Choosing moments to bound the energy of stilbene in the Hubbard model

The molecule is C₁₄H₁₂, with the SMILES C(=Cc1ccccc1)c1ccccc1. Its 14 carbons, numbered in that order, have one π orbital each, and the 15 bonds are 1–2–…–8, 9–10–11–12–13–14, 1–9, 3–8 and 9–14. The Hamiltonian is H = −t Σ hᵢⱼ + U Σ nᵢ↑nᵢ↓, where hᵢⱼ = Σσ (c†ᵢσ cⱼσ + h.c.) hops along a bond. Here t = 1 and U = 1, so energies are in units of t.

E₀ is the lowest energy of this finite lattice model with 14 π electrons. Which of 10 families of constraints raise a lower bound on it most cheaply?

Bounds are rounded outwards (lower ones down, upper ones up). Unless stated otherwise, gaps and percentages come from the printed numbers.

The Hückel levels are ±2.211, ±2.064, ±1.505, ±1.155, ±1 (twice) and ±0.504, so 14 free electrons close a shell below a gap of 1.008, at a total of −18.88. With the interaction, the best determinant found gives E₀ ≤ −15.3778, and a matrix-product state of bond dimension 200 gives E₀ ≤ −15.6144. Their difference, 0.2366, serves as the correlation energy.

A ground state makes the matrix ⟨A†B⟩ positive semidefinite for A, B in any list of operators, and has ⟨A†(Σnᵢ − 14)⟩ = 0, so the least ⟨H⟩ under these conditions is a lower bound. The first list has 1, cᵢσ, nᵢ, nᵢ↑nᵢ↓, cᵢ↑cᵢ↓, the spins Sᵢ and their adjoints. Averaging over spin rotations, particle–hole conjugation and the eight permutations of the atoms that preserve H leaves 133 unknown moments, and the bound is −18.8779, which up to rounding is no better than dropping the interaction. No state has the optimal moments found. They make atom 3 empty, single and double with probabilities p₀ = 0.000, p₁ = 1.000 and p₂ = 0.000, for which Cauchy–Schwarz limits √(⟨h₂₃⟩² + ⟨h₃₄⟩² + ⟨h₃₈⟩²) to √(8p₁)(√p₀ + √p₂) = 0.00, yet they have √(0.862² + 1.203² + 1.203²) = 1.91.

At atom 3 the equations of motion are
  [c₃↑, H] = −c₂↑ − c₄↑ − c₈↑ + n₃↓c₃↑,
  [n₃↓c₃↑, H] = n₃↓c₃↑ − (n₃↓c₂↑ − S⁻₃c₂↓ + c†₂↓c₃↑c₃↓) − (n₃↓c₄↑ − S⁻₃c₄↓ + c†₄↓c₃↑c₃↓) − (n₃↓c₈↑ − S⁻₃c₈↓ + c†₈↓c₃↑c₃↓).
They suggest some of these 10 candidates, each taken together with adjoints, spin-rotated images and i ↔ j:
- Hubbard operators: nᵢ↓cᵢ↑ on the 14 atoms
- hops: Σσ c†ᵢσ cⱼσ on the 15 bonds
- singlet pairs: cᵢ↑cⱼ↓ − cᵢ↓cⱼ↑ on the 15 bonds
- spin-dressed electrons: Sᶻᵢcⱼ↑ + S⁻ᵢcⱼ↓ on the 15 bonds
- charge-dressed electrons: nᵢcⱼ↑ on the 15 bonds
- electron triples: cᵢ↑cᵢ↓cⱼ↑ on the 15 bonds
- distant spin dressings: Sᶻᵢcₖ↑ + S⁻ᵢcₖ↓ on the 18 pairs i, k two bonds apart
- distant pair dressings: c†ₖ↓cᵢ↑cᵢ↓ on the 18 pairs i, k two bonds apart
- three-site density matrices: ρ ⪰ 0 on the 18 connected triples
- stationarity conditions: ⟨[H, A†B]⟩ = 0, true of any eigenstate, for A and B of the form cᵢ↑ or nᵢ↓cᵢ↑

Each round tries every candidate left. The table gives the share of the remaining gap that it closes, and in brackets the moments that it adds. Of those that close at least 2% and a third of the round's largest share, the best per added moment is kept. A row ends when its family is kept. We stop after six rounds. Figures for sets whose bounds aren't printed use unrounded values.

candidate | round 1 | round 2 | round 3 | round 4 | round 5 | round 6
Hubbard operators | 95% (38)
hops | 38% (94) | 0% (94) | 0% (94) | 1% (84) | 21% (72) | 6% (72)
singlet pairs | 40% (26) | 0% (26) | 0% (26) | 0% (26) | 21% (20)
spin-dressed electrons | 0% (92) | 51% (129)
charge-dressed electrons | 56% (92) | 25% (129) | 10% (199) | 15% (271) | 26% (245) | 19% (245)
electron triples | 0% (60) | 0% (55) | 0% (55) | 0% (55) | 1% (39) | 0% (39)
distant spin dressings | 0% (112) | 27% (160) | 40% (254)
distant pair dressings | 0% (121) | 7% (169) | 11% (262) | 5% (392) | 11% (372) | 12% (372)
three-site density matrices | 66% (195) | 10% (180) | 6% (154) | 11% (144)
stationarity conditions | 0% (47) | 0% (34) | 1% (34) | 0.1% (34) | 7% (28) | 7% (28)

round | added | moments | largest block | seconds for the kept set | E₀ ≥ | gap/correlation energy
1 | Hubbard operators | 171 | 10 | 0.07 | −15.7712 | 66%
2 | spin-dressed electrons | 300 | 19 | 0.1 | −15.6905 | 32%
3 | distant spin dressings | 554 | 29 | 0.4 | −15.6601 | 19%
4 | three-site density matrices | 698 | 29 | 0.9 | −15.6550 | 17%
5 | singlet pairs | 718 | 29 | 0.9 | −15.6466 | 14%
6 | stationarity conditions | 746 | 29 | 1.1 | −15.6443 | 13%

The spin-dressed electrons work together with the Hubbard operators: they raise the bound by under 0.001 in round 1, but by 0.0807 in round 2. Once the Hubbard operators are in, the gain from three-site density matrices falls from 2.159 to 0.016. Leaving one family out of the final set multiplies its gap by 4.6 (Hubbard operators), 2.4 (spin-dressed electrons), 1.98 (distant spin dressings), 1.53 (three-site density matrices), 1.27 (singlet pairs) and 1.08 (stationarity conditions).

Here are some uncertified moments of the optima found, beside the symmetry-averaged trial state's. Spin correlations are left out where the energy needn't fix them yet.

moment | round 1 | round 2 | round 6 | trial state
⟨n₁↑n₁↓⟩ | 0.184 | 0.198 | 0.200 | 0.209
⟨n₃↑n₃↓⟩ | 0.205 | 0.216 | 0.219 | 0.224
⟨n₄↑n₄↓⟩ | 0.192 | 0.204 | 0.209 | 0.216
⟨n₅↑n₅↓⟩ | 0.200 | 0.209 | 0.211 | 0.216
⟨n₆↑n₆↓⟩ | 0.194 | 0.206 | 0.211 | 0.216
⟨h₁₂⟩ | 1.552 | 1.579 | 1.593 | 1.614
⟨h₁₉⟩ | 0.887 | 0.872 | 0.857 | 0.846
⟨h₃₄⟩ | 1.168 | 1.180 | 1.186 | 1.193
⟨h₄₅⟩ | 1.340 | 1.343 | 1.341 | 1.343
⟨h₅₆⟩ | 1.286 | 1.292 | 1.293 | 1.297
⟨S₁·S₂⟩ | – | −0.319 | −0.319 | −0.312
⟨S₁·S₉⟩ | – | −0.104 | −0.091 | −0.080
⟨S₃·S₄⟩ | – | −0.171 | −0.166 | −0.162
⟨S₄·S₅⟩ | – | −0.219 | −0.216 | −0.209

The mean occupations per one-electron orbital, each rounded on its own, are:

level | round 1 | round 2 | round 6 | trial state
−2.211 | 1.994 | 1.993 | 1.990 | 1.991
−2.064 | 1.993 | 1.993 | 1.990 | 1.990
−1.505 | 1.986 | 1.988 | 1.987 | 1.987
−1.155 | 1.977 | 1.984 | 1.985 | 1.987
−1.000 | 1.970 | 1.977 | 1.979 | 1.984
−0.504 | 1.896 | 1.932 | 1.953 | 1.976
0.504 | 0.104 | 0.068 | 0.047 | 0.024
1.000 | 0.030 | 0.023 | 0.021 | 0.016
1.155 | 0.023 | 0.016 | 0.015 | 0.013
1.505 | 0.014 | 0.012 | 0.013 | 0.013
2.064 | 0.007 | 0.007 | 0.010 | 0.009
2.211 | 0.006 | 0.007 | 0.011 | 0.009

With the multipliers checked in interval arithmetic, the families kept give −15.6443 ≤ E₀ ≤ −15.6144. For other values of U, here is the bracket with the first list and Hubbard operators, and the share of it that one more family closes.

U | 2 | 4 | 8 | 16
E₀ ≤ | −12.832 | −8.750 | −4.912 | −2.546
E₀ ≥ | −13.362 | −10.006 | −6.405 | −3.573
hops | 0% | 0% | 0% | 0%
singlet pairs | 0% | 0% | 0% | 0%
spin-dressed electrons | 54% | 51% | 52% | 55%
charge-dressed electrons | 24% | 21% | 20% | 16%
electron triples | 0% | 0% | 0% | 0%
distant spin dressings | 25% | 21% | 17% | 10%
distant pair dressings | 4% | 2% | 0.5% | 0.1%
three-site density matrices | 13% | 18% | 33% | 50%
stationarity conditions | 0% | 0% | 0% | 0%